Ground-state phase diagram of the hard-core lattice gas on the centred square lattice

The infinite centred square lattice consists of the integer points (x, y), of type A where x + y is even and B where it is odd, with metric R² = x² + y². Each site has an occupation n = 0 or 1, and H = Σ V nᵢnⱼ − Σ μ nᵢ, counting each pair once, with couplings labelled by symmetry class. No two particles may form a pair of class 1, 2 or 2′.

class | R² | example | pairs per site
1 | 1 | (0,0) to (1,0), A–B | 2
2 | 2 | (0,0) to (1,1), A–A | 1
2′ | 2 | (1,0) to (0,1), B–B | 1
3′ | 4 | (−1,0) to (1,0), B–B | 1

Bound the ground-state energy per site, E₀, for all real V₃′, μ_A and μ_B.

With spatial averages θ = ⟨n⟩ and P = ⟨nᵢnⱼ⟩, the energy per site is E = −(1/2)μ_A θ_A − (1/2)μ_B θ_B + V₃′P₃′. An inequality that holds in every state of a small cluster can be averaged over all the cluster's symmetry images. That makes it a linear constraint on these moments in any configuration, periodic or not. Below, a, b, c, … are the values on a cluster's sites, in order, and brackets give the classes of their pairs.

On the pair a (−1,0), b (1,0) [types BB; in class 3′], L₁ = ⟨a(1−b)⟩ = θ_B − P₃′ ≥ 0.
On the square a (0,0), b (1,0), c (0,1), d (1,1) [types ABBA; all pairs excluded], only one particle fits, so L₂ = 1 − 2θ_A − 2θ_B ≥ 0.
On the centred square a (0,−1), b (−1,0), c (0,0), d (1,0), e (0,1) [types BBABB; ab, ac, ad, bc, be, cd, ce, de excluded; ae, bd in class 3′], the integer N = a+b+c+d+e has ⟨N⟩ = θ_A + 4θ_B and ⟨N²⟩ = θ_A + 4θ_B + 4P₃′, so (N−1)(N−2) ≥ 0 gives L₃ = 1 − θ_A − 4θ_B + 2P₃′ ≥ 0.
On a (0,−1), b (1,−1), c (0,0), d (1,0), e (2,0), f (0,1), g (1,1) [types BAABABA], add these lines, whose means follow the arrows:
  e − (b + c + g) → −2θ_A
  −(a + d + f) → −3θ_B
  2af → 2P₃′
  bg − ce → 0, in a further class 3, with R² = 4
  ag + bf − (ae + ef) → 0, in a further class 4, with R² = 5
Over 16 allowed states the least sum is −1, so L₄ = 1 − 2θ_A − 3θ_B + 2P₃′ ≥ 0.

These, with the obvious θ_A ≥ 0 and P₃′ ≥ 0, enclose a polytope with 6 vertices. As E is linear, its least value at a vertex bounds E₀ from below.

vertex | k with Lₖ = 0 | θ_A | θ_B | P₃′ | E
I | 1 | 0 | 0 | 0 | 0
II | 1, 2, 4 | 1/2 | 0 | 0 | −μ_A/4
III | 1, 2, 3 | 0 | 1/2 | 1/2 | (2V₃′ − μ_B)/4
IV | 2, 3, 4 | 1/4 | 1/4 | 1/8 | (V₃′ − μ_A − μ_B)/8
V | 3 | 0 | 1/4 | 0 | −μ_B/8
VI | 3, 4 | 1/5 | 1/5 | 0 | (−μ_A − μ_B)/10

Periodic structures realize these:
I: the empty lattice.
II: particles only at (0,0), with periods (2,0), (0,2) (4-site √2×√2 cell).
III: particles only at (1,0), with periods (2,0), (0,2) (4-site √2×√2 cell).
IV: particles only where 2x + y ≡ 0 mod 4 (8-site cell).
V: particles only at (1,0), with periods (2,2), (2,−2) (8-site 2×2 cell).
VI: particles only where 2x − y ≡ 0 mod 5 (10-site √5×√5 cell).

As all 6 are realized, the bound is always exact. A realized vertex is a ground state wherever no adjacent vertex (in brackets) is lower:
I: μ_A ≤ 0 (II), 2V₃′ ≥ μ_B (III), μ_B ≤ 0 (V).
II: μ_A ≥ 0 (I), 2V₃′ + μ_A ≥ μ_B (III), V₃′ + μ_A ≥ μ_B (IV), 3μ_A ≥ 2μ_B (VI).
III: μ_B ≥ 2V₃′ (I), μ_B ≥ 2V₃′ + μ_A (II), μ_B ≥ 3V₃′ + μ_A (IV), μ_B ≥ 4V₃′ (V).
IV: μ_B ≥ V₃′ + μ_A (II), 3V₃′ + μ_A ≥ μ_B (III), μ_A + μ_B ≥ 5V₃′ (VI).
V: μ_B ≥ 0 (I), 4V₃′ ≥ μ_B (III), μ_B ≥ 4μ_A (VI).
VI: 2μ_B ≥ 3μ_A (II), 5V₃′ ≥ μ_A + μ_B (IV), 4μ_A ≥ μ_B (V).

The last table starts from the box in which each moment has its own range, and admits the Lₖ by cluster size. It counts the region's vertices and those that a structure realizes. The searches whose results were kept took 0.1 s, with candidate clusters and inequalities already listed.

inequalities | vertices | realized | relative volume
none | 8 | 1 | 73.8
up to 2 sites | 6 | 1 | 36.9
up to 4 sites | 4 | 3 | 1.54
up to 5 sites | 5 | 4 | 1.03
up to 7 sites | 6 | 6 | 1.00